Bounds on the strength of the ¹A′ → ¹A″ line of hypofluorous acid

Hypofluorous acid, HOF, lies in the yz plane, with z pointing from O to F and H on the +y side. It has O–H = 0.97 Å, O–F = 1.42 Å and ∠HOF = 98°. Ĥ is the Coulomb Hamiltonian of 14 electrons (4 more are frozen) in 9 orbitals: 3a′² 4a′² 5a′² 1a″² 6a′² 7a′² 2a″² of Hartree–Fock (RHF) in cc-pVDZ, and the 2 virtual combinations closest to the STO-3G space. Its rounded integrals define a finite-basis problem, not the continuum one. Energies are in mEh, with totals counted from E(RHF) = −174.746 Eh. The Fock levels are 3a′ −1648 (75% on F), 4a′ −1311 (62% on O), 5a′ −772 (49% on O), 1a″ −717 (72% on F), 6a′ −679 (66% on F), 7a′ −599 (53% on F), 2a″ −536 (72% on O), 8a′ 268 (58% on O) and 9a′ 494 (64% on H). Percentages are uncertified weights of orbitals on atoms and, below, of vectors in excitations i → a of the RHF determinant (only the largest are listed). The active orbitals are then relaxed to minimize the mean energy of the two states below (CASSCF), and keep their names.

ψ₀ is the lowest of 302 ¹A′ states and ψ₁ the lowest of 238 ¹A″ states (in Cs), ω above it. Bound T = |⟨ψ₁|Σx|ψ₀⟩|, with the sum over electrons, in bohr, and this component's oscillator strength f = ⅔ωT² (ω in Eh), given sharp floors under the next level of each symmetry. The trial pairs φ₀, φ₁ start from the determinant with RHF's occupations and its best combination of single excitations (rank 0/1), and are improved by the Ritz method in their Krylov spaces. Bounds are rounded outwards. Widths are taken from the printed bounds; other table entries, intermediate steps and diagnostics use unrounded values.

As an exception, the bounds on f come from the printed ones on T and ω. The sines s₀ and s₁ and the margin e are rounded up, and the percentage after “at least” down.

ψ₁ is 90% 2a″ → 8a′ and 4.5% 1a″ 6a′ → 8a′². The second levels, rounded down and proved by untimed Cholesky factorizations, are β = 187 for ¹A′ (72% 7a′ → 8a′) and 243 for ¹A″ (78% 1a″ → 8a′). Filling the highest eigenvalues of x in these orbitals, 0.66, 0.58, 0, 0, 0, 0 and 0, with 14 electrons gives ‖Σx‖ ≤ 2.5.

A trial state with mean energy E and spread σ is within an angle tan θ ≤ σ/(β − E) of its target; call the resulting sines s₀ and s₁. Let t = |⟨φ₁|Σx|φ₀⟩|, and let Δ_j = √(‖Σx φ_j‖² − t²) be the size of whatever else the operator makes of φ_j. Splitting each ψ along and across its φ, Cauchy–Schwarz puts T within e = s₁Δ₀ + s₀Δ₁ + s₀s₁‖Σx‖ of t cos θ₀ cos θ₁.

At Krylov 6, tan θ₀ ≤ 13.39/(187 + 82.27) and tan θ₁ ≤ 18.24/(243 − 117.40), so s₀ = 0.0497 and s₁ = 0.144. There t = 0.07586, Δ₀ = 0.0802 (33% 4a′ 2a″ → 8a′² and 16% 1a″ → 8a′) and Δ₁ = 0.630 (83% 4a′ → 8a′). So e = 0.144×0.0802 + 0.0497×0.630 + 0.0497×0.144×2.5 ≈ 0.061, and T lies between 0.9884×0.07586 − e and 0.07586 + e, in [0.01, 0.14]. Temple's corrections σ²/(β − E) are 0.666 and 2.65, which put ω in [197.0, 200.4] about E₁ − E₀ = 199.67.
trial pair | dimensions | ms | t | Δ₀ | Δ₁ | s₀ | s₁ | T | ω | f
rank 0/1 | 1/4 | 0.3 | 0.09442 | 0.0357 | 0.630 | 0.901 | 0.996 | [0, 3.0] | [−3274, 995] | ≤ 6.0
Krylov 2 | 2/2 | 0.6 | 0.09369 | 0.0907 | 0.631 | 0.513 | 0.863 | [0, 1.7] | [−79, 302] | ≤ 0.59
Krylov 4 | 4/4 | 1 | 0.08245 | 0.0771 | 0.631 | 0.158 | 0.368 | [0, 0.36] | [180, 207] | [0, 0.018]
Krylov 6 | 6/6 | 2 | 0.07586 | 0.0802 | 0.630 | 0.0497 | 0.144 | [0.01, 0.14] | [197.0, 200.4] | [0, 0.0027]
Krylov 8 | 8/8 | 2 | 0.07345 | 0.0809 | 0.630 | 0.0233 | 0.0477 | [0.052, 0.095] | [199.33, 199.78] | [0.00035, 0.00121]
Krylov 12 | 12/12 | 3 | 0.07349 | 0.0817 | 0.629 | 0.00459 | 0.0137 | [0.0693, 0.0777] | [199.599, 199.629] | [0.00063, 0.00081]
Krylov 16 | 16/16 | 4 | 0.07322 | 0.0819 | 0.629 | 0.000750 | 0.00653 | [0.0721, 0.0743] | [199.614, 199.620] | [0.000691, 0.000735]
Krylov 24 | 24/24 | 6 | 0.07314 | 0.0820 | 0.629 | 2.59×10⁻⁵ | 0.000623 | [0.07307, 0.07322] | [199.618, 199.620] | [0.000710, 0.000714]

At Krylov 24, 76% of e comes from the upper state's angle alone; the upper state is 126 below its β, and the lower one 269. T's interval, of first order in the errors, is 0.21% of its middle wide, while ω's, of second order, is 0.0010%. This space has no diffuse or outer correlating orbitals, so the real line can lie far from the model's. The starting pair gives f = 0.00123, at least 72% too high.